5 to 43 fermions held together by a Gaussian well

N identical fermions move in the three-dimensional continuum at zero total momentum, with H = Σpᵢ²/2m + Σv(rᵢⱼ) over all pairs and v(r) = −20 exp(−r²). Units are ħ = m = 1. They have four spin states. Bound the bottom E of the spectrum when these hold 2 + 1 + 1 + 1, 4 + 4 + 4 + 3, 10 + 10 + 10 + 10 or 11 + 11 + 11 + 10 particles.

Bounds are rounded outwards (lower ones down, upper ones up), with each boson energy in the summary rounded up. Gaps come from the printed numbers.

Pairs. At zero total momentum H is the sum over pairs of ap² + v with a = 2/N (Hall–Post), so an even pair is above that operator's lowest even level, and an odd pair above its lowest odd one (0 if there is none). Even pairs outnumber odd ones by at most Σ(column − row) over the Young diagram whose columns are the spin populations.
Stars. H is also half the sum, over each choice of a central particle, of the others moving independently around it in ap² + v with a = 1/(N − 1) (Lévy-Leblond). They must fill its levels by Pauli's rule. Let Fₙ be the sum of the lowest n states; labels such as 1p count the levels within a partial wave. A spin state with n particles then contributes [(N − n)Fₙ + nFₙ₋₁]/2.
Upper bounds come from determinants of oscillator orbitals, the lowest being exp(−r²/2s), filled in the order x, y, z, xx, xy, xz, yy, …. With Q quanta, their internal kinetic energy is (Q + (3/2)(N − 1))/2s, and their potential energy is a sum of Talmi integrals Iₖ, the means of v in the densities r²ᵏ exp(−r²/2s). As v is concave in r², any tangent α + λr² lies above it, and that solvable problem bounds E from the same side (envelope theory).

N = 2 + 1 + 1 + 1. At a = 2/5 the even and odd levels are at least −12.29 and −7.73. The diagram gives 5, so on average at least 2.5 of the 10 pairs are odd, and E ≥ 7.5 × (−12.29) + 2.5 × (−7.73) ≥ −111.5. At a = 1/4 the lowest states are at or above −13.78 (1s) and −9.97 (1p ×3), so E ≥ 1.5 F₂ + 7 F₁ = 1.5 × (−23.75) + 7 × (−13.78) ≥ −132.1. The determinant has Q = 1 and ⟨H⟩ = 3.5/s + (15/2)I₀ + (5/2)I₁. At s = 0.0893, I₀, I₁, … ≈ −15.6308, −13.2621, so ⟨H⟩ ≈ 39.194 − 150.386 and E ≤ −111.1. The tangent at r = 0.534 has α ≈ −19.33 and λ ≈ 15.04, so E ≤ 10α + 7√(10λ) ≤ −107.4.

N = 4 + 4 + 4 + 3. At a = 2/15 the even and odd levels are at least −15.36 and −12.44. The diagram gives 0, so on average at least 52.5 of the 105 pairs are odd, and E ≥ 52.5 × (−15.36) + 52.5 × (−12.44) ≥ −1460. At a = 1/14 the lowest states are at or above −16.55 (1s) and −14.35 (1p ×3), so E ≥ 16.5 F₄ + 12 F₃ + 1.5 F₂ = 16.5 × (−59.60) + 12 × (−45.25) + 1.5 × (−30.90) ≥ −1573. The determinant has Q = 11 and ⟨H⟩ = 16/s + (165/4)I₀ + 45I₁ + (75/4)I₂. At s = 0.0479, I₀, I₁, … ≈ −17.435, −15.911, −14.520, so ⟨H⟩ ≈ 334 − 1707 and E ≤ −1373. The tangent at r = 0.455 has α ≈ −19.626 and λ ≈ 16.260, so E ≤ 105α + 32√(30λ) ≤ −1353.

N = 10 + 10 + 10 + 10. At a = 1/20 the even and odd levels are at least −17.10 and −15.23. The diagram gives −120, so at least 450 of the 780 pairs are odd, and E ≥ 330 × (−17.10) + 450 × (−15.23) ≥ −12497. At a = 1/39 the lowest states are at or above −17.91 (1s), −16.54 (1p ×3), −15.24 (2s) and −15.20 (1d ×5), so E ≥ 60 F₁₀ + 20 F₉ = 60 × (−158.77) + 20 × (−143.57) ≥ −12398. The determinant has Q = 60 and ⟨H⟩ = 59.25/s + (5835/32)I₀ + (2535/8)I₁ + (765/16)I₂ + (1155/8)I₃ + (2835/32)I₄. At s = 0.0284, I₀, I₁, … ≈ −18.409, −17.420, −16.484, −15.598, −14.759, so ⟨H⟩ ≈ 2086 − 13224 and E ≤ −11138. The tangent at r = 0.407 has α ≈ −19.754 and λ ≈ 16.947, so E ≤ 780α + 118.5√(80λ) ≤ −11044.

N = 11 + 11 + 11 + 10. At a = 2/43 the even and odd levels are at least −17.20 and −15.39. The diagram gives −147, so at least 525 of the 903 pairs are odd, and E ≥ 378 × (−17.20) + 525 × (−15.39) ≥ −14582. At a = 1/42 the lowest states are at or above −17.98 (1s), −16.66 (1p ×3), −15.40 (2s), −15.37 (1d ×5) and −14.16 (2p ×3), so E ≥ 48 F₁₁ + 33 F₁₀ + 5 F₉ = 48 × (−174.37) + 33 × (−160.21) + 5 × (−144.84) ≥ −14381. The determinant has Q = 69 and ⟨H⟩ = 66/s + ⟨V⟩. At s = 0.0274, ⟨H⟩ ≈ 2409 − 15317 and E ≤ −12908. The tangent at r = 0.406 has α ≈ −19.756 and λ ≈ 16.961, so E ≤ 903α + 132√(86λ) ≤ −12798.

Summary. The first bound puts every pair in the even level. The gap is between the best lower bound and the upper one, relative to the size of the lower bound.
N | no Pauli rule | parity | stars | upper bound | gap
2 + 1 + 1 + 1 | −122.9 | −111.5 | −132.1 | −111.1 | 0.36% (parity)
4 + 4 + 4 + 3 | −1613 | −1460 | −1573 | −1373 | 6.0% (parity)
10 + 10 + 10 + 10 | −13338 | −12497 | −12398 | −11138 | 10% (stars)
11 + 11 + 11 + 10 | −15532 | −14582 | −14381 | −12908 | 10% (stars)
Subtracting the energy of a Gaussian state of as many bosons proves that antisymmetry costs at least −111.5 + 122.7 = 11.2 for N = 5, −1460 + 1612 = 152 for N = 15, −12398 + 13333 = 935 for N = 40 and −14381 + 15526 = 1145 for N = 43.